The order of 3 forms of BH₂O, by two-sided energy bounds

A. H₂BO is planar (yz), with B–O in that order along the twofold axis z. It has B–H = 1.23 Å, B–O = 1.28 Å and ∠HBO = 121°. Its state is the lowest ²B₂ in C₂v, from 4a₁² 5a₁² 1b₁² 1b₂² 2b₂¹.
B. HBOH is a chain H–B–O–H′ with dihedral angle τ (0° is cis), with z pointing from B to O and H in the yz plane on the +y side. It has B–H = 1.22 Å, B–O = 1.33 Å, O–H′ = 0.97 Å, ∠HBO = 126°, ∠H′OB = 116° and τ = 0°. Its state is the lowest ²A′ in Cs, from 4a′² 5a′² 1a″² 6a′² 7a′¹.
C. HBOH is a chain H–B–O–H′ with dihedral angle τ (0° is cis), with z pointing from B to O and H in the yz plane on the +y side. It has B–H = 1.21 Å, B–O = 1.33 Å, O–H′ = 0.97 Å, ∠HBO = 121°, ∠H′OB = 115° and τ = 180°. Its state is the lowest ²A′ in Cs, from 4a′² 5a′² 6a′² 1a″² 7a′¹.

At each geometry Ĥ is the Coulomb Hamiltonian of 9 electrons (6 more are frozen) in 9 orbitals: the highest occupied orbitals of restricted Hartree–Fock in cc-pVTZ, and the virtual combinations that complete the STO-3G space by largest overlap. Its rounded integrals define a finite-basis problem, not the continuum one. Bound the energy differences, in mEh, from k Lanczos steps on each Hartree–Fock (HF) determinant. Bounds are rounded outwards. Widths are taken from the printed bounds; other table entries, intermediate steps and diagnostics use unrounded values.

As exceptions, Ritz differences, bounds on differences and percentages based on them come from bounds that are already rounded. The percentage after “at least” is rounded down.

Count each spectrum from its own HF energy (−100.731 Eh for A), so that the first Lanczos element is a₁ = 0. Later diagonal elements are a_k, and off-diagonal ones b_k. β is the second level rounded down, proved by an untimed Cholesky factorization of the whole matrix with its lowest state lifted. Percentages are the largest uncertified weights of excitations.
form | HF energy | states | second level | β | largest part of b₁² | b₁ | a₂ | b₂
A | 0 | 2252 | 69% 1b₂ → 2b₂ | 127 | 11% 5a₁ 1b₂ → 6a₁ 3b₂ | 307.23 | 1798.97 | 763.85
B | 5.66926 | 4508 | 87% 6a′ → 7a′ | 264 | 11% 4a′ 1a″ → 2a″ 10a′ | 317.90 | 1981.49 | 756.69
C | 3.62858 | 4508 | 88% 6a′ → 7a′ | 283 | 12% 6a′² → 9a′² | 316.83 | 1976.40 | 751.75

The lowest Ritz value U is an upper bound, and Temple's U − σ²/(β − U) a lower one. Lehmann's, the best from the same moments, is the lowest level after adding the diagonal element that makes β an eigenvalue. Take k = 2. For A, U = 1798.97/2 − √(1798.97²/4 + 307.23²) ≈ −51.02, with the residual σ = 763.85×51.02/√(307.23² + 51.02²) = 125.13, so Temple gives −51.02 − 125.13²/178.02 ≈ −139.0. Lehmann's extra element is 127 + 763.85²/(1798.97 − 127 + 307.23²/127) = 368.6, which gives −126.5. For C, U = 1976.40/2 − √(1976.40²/4 + 316.83²) ≈ −49.55, with the residual σ = 751.75×49.55/√(316.83² + 49.55²) = 116.16, so Temple gives −49.55 − 116.16²/332.55 ≈ −90.2. Lehmann's extra element is 283 + 751.75²/(1976.40 − 283 + 316.83²/283) = 558.9, which gives −84.9.

To enclose the difference between C and A (uncertified, 11.87), start from that of the HF energies, add a bound on the first one's correlation energy, and subtract the opposite bound on the second's. The correlation energies shown use Lehmann's bound:
k | ms | correlation, A | correlation, C | Ritz difference (no bound) | Temple | Lehmann | width/difference
1 | 28 | [−743.3, 0] | [−354.7, 0] | 3.6 | [−351.1, 747.0] | [−351.1, 747.0] | 93
2 | 57 | [−126.5, −51.0] | [−84.9, −49.5] | 5.1 | [−35.6, 93.2] | [−30.3, 80.7] | 9.4
3 | 85 | [−78.5, −56.5] | [−62.8, −53.8] | 6.33 | [−6.2, 38.7] | [−2.7, 28.4] | 2.6
4 | 110 | [−69.5, −58.7] | [−58.8, −55.2] | 7.13 | [0.3, 31.0] | [3.5, 18.0] | 1.2
6 | 170 | [−65.8, −62.0] | [−57.03, −56.20] | 9.43 | [7.19, 28.63] | [8.59, 13.23] | 0.39
8 | 220 | [−65.2, −63.9] | [−56.73, −56.53] | 11.00 | [10.41, 18.30] | [10.79, 12.30] | 0.13
10 | 280 | [−64.93, −64.56] | [−56.641, −56.597] | 11.59 | [11.482, 14.112] | [11.547, 11.962] | 0.035
12 | 340 | [−64.88, −64.76] | [−56.621, −56.611] | 11.78 | [11.755, 12.478] | [11.767, 11.898] | 0.011
16 | 450 | [−64.858, −64.850] | [−56.615, −56.614] | 11.86 | [11.862, 11.914] | [11.863, 11.873] | 0.00084

Against the uncertified −64.86 and −56.61, the printed upper bounds at k = 4 are off by 6.16 and 1.41, which cancel to 4.75 in their difference. In the enclosure they add, along with Lehmann's 4.64 and 2.19, to 14.4 before its own rounding. The first row to prove that C lies above A is k = 4. Correlation within this space raises the difference by at least 226%.

form | largest weights (uncertified) | correlation, k = 16 | above A | kJ/mol | CCSD(T), kJ/mol
A | 92% ROHF and 1.9% 1b₂ → 2b₂ | [−64.858, −64.850] | 0 | 0 | 0
B | 96% ROHF | [−56.842, −56.840] | [13.677, 13.688] | [35.90, 35.94] | 9.9
C | 96% ROHF | [−56.615, −56.614] | [11.863, 11.873] | [31.14, 31.18] | 2.4

No other symmetry of the same spin in this space falls below these bounds. The last column, uncertified, correlates the valence electrons in all of cc-pVTZ. It puts C 92% below the middle of its interval, an effect of the small space that the bounds do not cover.